A sum of squares for the ionic Hubbard model on a triangle with a tail

The operator cᵢσ removes an electron of spin σ, with nᵢσ = c†ᵢσcᵢσ and nᵢ = nᵢ↑ + nᵢ↓. Summing over both spins, over all sites and over the bonds 1–2, 1–3, 2–3, 3–4, H = −Σ t(c†ᵢσcⱼσ + h.c.) + Σ U nᵢ↑nᵢ↓ + Σ ε nᵢ. There are N particles. Enclose the lowest eigenvalue E₀ for
  t = −1 on 3–4 and 3 elsewhere; U = −4; ε = 1 on site 4 and 0 elsewhere; N = 4

Bounds are rounded outwards (lower ones down, upper ones up). Unless stated otherwise, percentages come from the rounded numbers as printed.

The aim is to write the energy as a constant plus squares A†A, whose means cannot be negative. H is unchanged by complex conjugation, ↑ ↔ ↓ and the site permutation (1 2). Average the ground state over the group that these generate, and write ≃ between operators that then have equal means. Then H ≃ 2n₄↑ − 12c†₁↑c₂↑ − 24c†₁↑c₃↑ + 4c†₃↑c₄↑ − 8n₁↑n₁↓ − 4n₃↑n₃↓ − 4n₄↑n₄↓. Take
  A₁ = 10c†₁↑ + 8c†₂↑ + 10c†₃↑ + 4n₂↓c†₂↑ + n₃↓c†₃↑
    A₁†A₁ = 264 − 100n₁↑ − 64n₂↑ + 80n₂↓ − 100n₃↑ + 21n₃↓ − 80n₂↑n₂↓ − 21n₃↑n₃↓ − (80c†₁↑c₂↑ + 100c†₁↑c₃↑ + 80c†₂↑c₃↑ + 40n₂↓c†₁↑c₂↑ + 40n₂↓c†₂↑c₃↑ + 10n₃↓c†₁↑c₃↑ + 8n₃↓c†₂↑c₃↑ + 4n₂↓n₃↓c†₂↑c₃↑ + h.c.) ≃ 264 − 84n₁↑ − 79n₃↑ − 160c†₁↑c₂↑ − 360c†₁↑c₃↑ − 80n₁↑n₁↓ − 21n₃↑n₃↓ − 80n₁↑c†₁↓c₂↓ − 80n₁↑c†₁↓c₃↓ − 36n₃↑c†₁↓c₃↓ − 8n₁↑n₃↑c†₁↓c₃↓
  A₂ = 3 + c†₃↑c₄↑ + c†₃↓c₄↓ − 3n₄↑n₄↓
    A₂†A₂ = 9 + n₄↑ + n₄↓ − n₃↑n₄↑ − n₃↓n₄↓ − 9n₄↑n₄↓ + (3c†₃↑c₄↑ + 3c†₃↓c₄↓ − c†₃↑c†₄↓c₄↑c₃↓ + h.c.) ≃ 9 + 2n₄↑ + 12c†₃↑c₄↑ − 2n₃↑n₄↑ − 9n₄↑n₄↓ − 2c†₃↑c†₄↓c₄↑c₃↓
  A₃ = 2c†₁↑c†₁↓ + 3c†₁↑c†₂↓ + 3c†₁↑c†₃↓ (a Q condition, as squares of pairs c†c† are called)
    A₃†A₃ = 22 − 22n₁↑ − 4n₁↓ − 9n₂↓ − 9n₃↓ + 4n₁↑n₁↓ + 9n₁↑n₂↓ + 9n₁↑n₃↓ − (6c†₁↓c₂↓ + 6c†₁↓c₃↓ + 9c†₂↓c₃↓ − 6n₁↑c†₁↓c₂↓ − 6n₁↑c†₁↓c₃↓ − 9n₁↑c†₂↓c₃↓ + h.c.) ≃ 22 − 35n₁↑ − 9n₃↑ − 12c†₁↑c₂↑ − 30c†₁↑c₃↑ + 4n₁↑n₁↓ + 9n₁↑n₂↓ + 9n₁↑n₃↓ + 12n₁↑c†₁↓c₂↓ + 12n₁↑c†₁↓c₃↓ + 18n₁↑c†₂↓c₃↓
  A₄ = 3c†₃↑c₂↓ − 10c†₃↑c₃↓ − c†₄↑c₄↓ (a G condition, as squares of one-body operators are called)
    A₄†A₄ = 9n₂↓ + 100n₃↓ + n₄↓ − 9n₂↓n₃↑ − 100n₃↑n₃↓ − n₄↑n₄↓ − (30c†₂↓c₃↓ − 30n₃↑c†₂↓c₃↓ + 3c†₂↓c†₄↑c₄↓c₃↑ − 10c†₃↑c†₄↓c₄↑c₃↓ + h.c.) ≃ 9n₁↑ + 100n₃↑ + n₄↑ − 60c†₁↑c₃↑ − 9n₁↑n₃↓ − 100n₃↑n₃↓ − n₄↑n₄↓ + 60n₃↑c†₁↓c₃↓ − 6c†₁↑c†₄↓c₄↑c₃↓ + 20c†₃↑c†₄↓c₄↑c₃↓
  A₅ = 3c†₂↑c₁↓ − 8c†₂↑c₂↓ + 3c†₂↑c₃↓ (a G condition)
    A₅†A₅ = 9n₁↓ + 64n₂↓ + 9n₃↓ − 9n₁↓n₂↑ − 64n₂↑n₂↓ − 9n₂↑n₃↓ − (24c†₁↓c₂↓ − 9c†₁↓c₃↓ + 24c†₂↓c₃↓ − 24n₂↑c†₁↓c₂↓ + 9n₂↑c†₁↓c₃↓ − 24n₂↑c†₂↓c₃↓ + h.c.) ≃ 73n₁↑ + 9n₃↑ − 48c†₁↑c₂↑ − 30c†₁↑c₃↑ − 64n₁↑n₁↓ − 9n₁↑n₂↓ − 9n₁↑n₃↓ + 48n₁↑c†₁↓c₂↓ + 48n₁↑c†₁↓c₃↓ − 18n₁↑c†₂↓c₃↓
  A₆ = c†₄↑c₄↓ (a G condition)
    A₆†A₆ = n₄↓ − n₄↑n₄↓ ≃ n₄↑ − n₄↑n₄↓
  (Σn − 4) ≃ −4 + 4n₁↑ + 2n₃↑ + 2n₄↑, whose mean is 0
Let W = 3A₁†A₁ + 20A₂†A₂ + 4A₃†A₃ + 2A₄†A₄ + 4A₅†A₅ + 38A₆†A₆ + 20(Σn − 4), and compare it with the energy term by term:
operator | coefficient in W | in 60H
c†₁↑c₂↑ | 3·(−160) + 4·(−12) + 4·(−48) = −720 | −720
c†₁↑c₃↑ | 3·(−360) + 4·(−30) + 2·(−60) + 4·(−30) = −1440 | −1440
c†₃↑c₄↑ | 20·12 = 240 | 240
n₁↑n₁↓ | 3·(−80) + 4·4 + 4·(−64) = −480 | −480
n₃↑n₃↓ | 3·(−21) + 2·(−100) = −263 | −240
n₄↑n₄↓ | 20·(−9) + 2·(−1) + 38·(−1) = −220 | −240
n₄↑ | 20·2 + 2 + 38 + 20·2 = 120 | 120
n₁↑ | 3·(−84) + 4·(−35) + 2·9 + 4·73 + 20·4 = −2 | 0
n₁↑c†₁↓c₂↓ | 3·(−80) + 4·12 + 4·48 = 0 | 0
n₃↑c†₁↓c₃↓ | 3·(−36) + 2·60 = 12 | 0
n₃↑ | 3·(−79) + 4·(−9) + 2·100 + 4·9 + 20·2 = 3 | 0
n₁↑c†₁↓c₃↓ | 3·(−80) + 4·12 + 4·48 = 0 | 0
n₁↑n₃↑c†₁↓c₃↓ | 3·(−8) = −24 | 0
n₃↑n₄↑ | 20·(−2) = −40 | 0
c†₃↑c†₄↓c₄↑c₃↓ | 20·(−2) + 2·20 = 0 | 0
n₁↑n₂↓ | 4·9 + 4·(−9) = 0 | 0
n₁↑c†₂↓c₃↓ | 4·18 + 4·(−18) = 0 | 0
n₁↑n₃↓ | 4·9 + 2·(−9) + 4·(−9) = −18 | 0
c†₁↑c†₄↓c₄↑c₃↓ | 2·(−6) = −12 | 0
1 | 3·264 + 20·9 + 4·22 + 20·(−4) = 980 | 0
So 60H ≃ W − 980 + 2n₁↑ − 3n₃↑ + 18n₁↑n₃↓ + 23n₃↑n₃↓ + 40n₃↑n₄↑ − 20n₄↑n₄↓ − 12n₃↑c†₁↓c₃↓ + 12c†₁↑c†₄↓c₄↑c₃↓ + 24n₁↑n₃↑c†₁↓c₃↓. As ⟨W⟩ ≥ 0 and products of n's have means in [0, 1] and the other terms in [−½, ½], E₀ ≥ (−980 − 3 − 20 − 6 − 6 − 12)/60 = −1027/60 ≥ −17.1167.

For an upper bound, fill the orthogonal orbitals (2, 2, 1, 4) and (3, 3, 4, −4) with both spins. Then γᵢⱼ = ⟨c†ᵢcⱼ⟩ for one spin is the sum of vᵢvⱼ/|v|² over the orbitals v, so γ₁₁ = γ₂₂ = γ₁₂ = 17/50, γ₃₃ = 9/25, γ₄₄ = 24/25, γ₁₃ = γ₂₃ = 8/25, γ₃₄ = −4/25. By Wick's theorem, ⟨nᵢnⱼ⟩ = γᵢᵢγⱼⱼ − γᵢⱼ², without the last term for opposite spins, so ⟨n₁↑n₁↓⟩ = ⟨n₂↑n₂↓⟩ = 289/2500, ⟨n₃↑n₃↓⟩ = 81/625, ⟨n₄↑n₄↓⟩ = 576/625. This gives −12·(17/50) − 24·(8/25) + 4·(−4/25) = −62/5 from the hopping, −8·(289/2500) − 4·(81/625) − 4·(576/625) = −3206/625 from the interaction and 2·(24/25) = 48/25 from the site terms. So ⟨H⟩ = −15.6096.

Hence −17.1167 ≤ E₀ ≤ −15.6096, a gap of 12% of the energy that the trial state gains by hopping (12.4). Numerically (uncertified) E₀ ≈ −15.8364, so the lower bound has 85% of the slack. Of the unrounded lower bound's slack in the ground state, in shares rounded to add up, the squares in turn hold 7%, 4%, 2%, 23%, 4%, 2%, and the leftover terms 58%.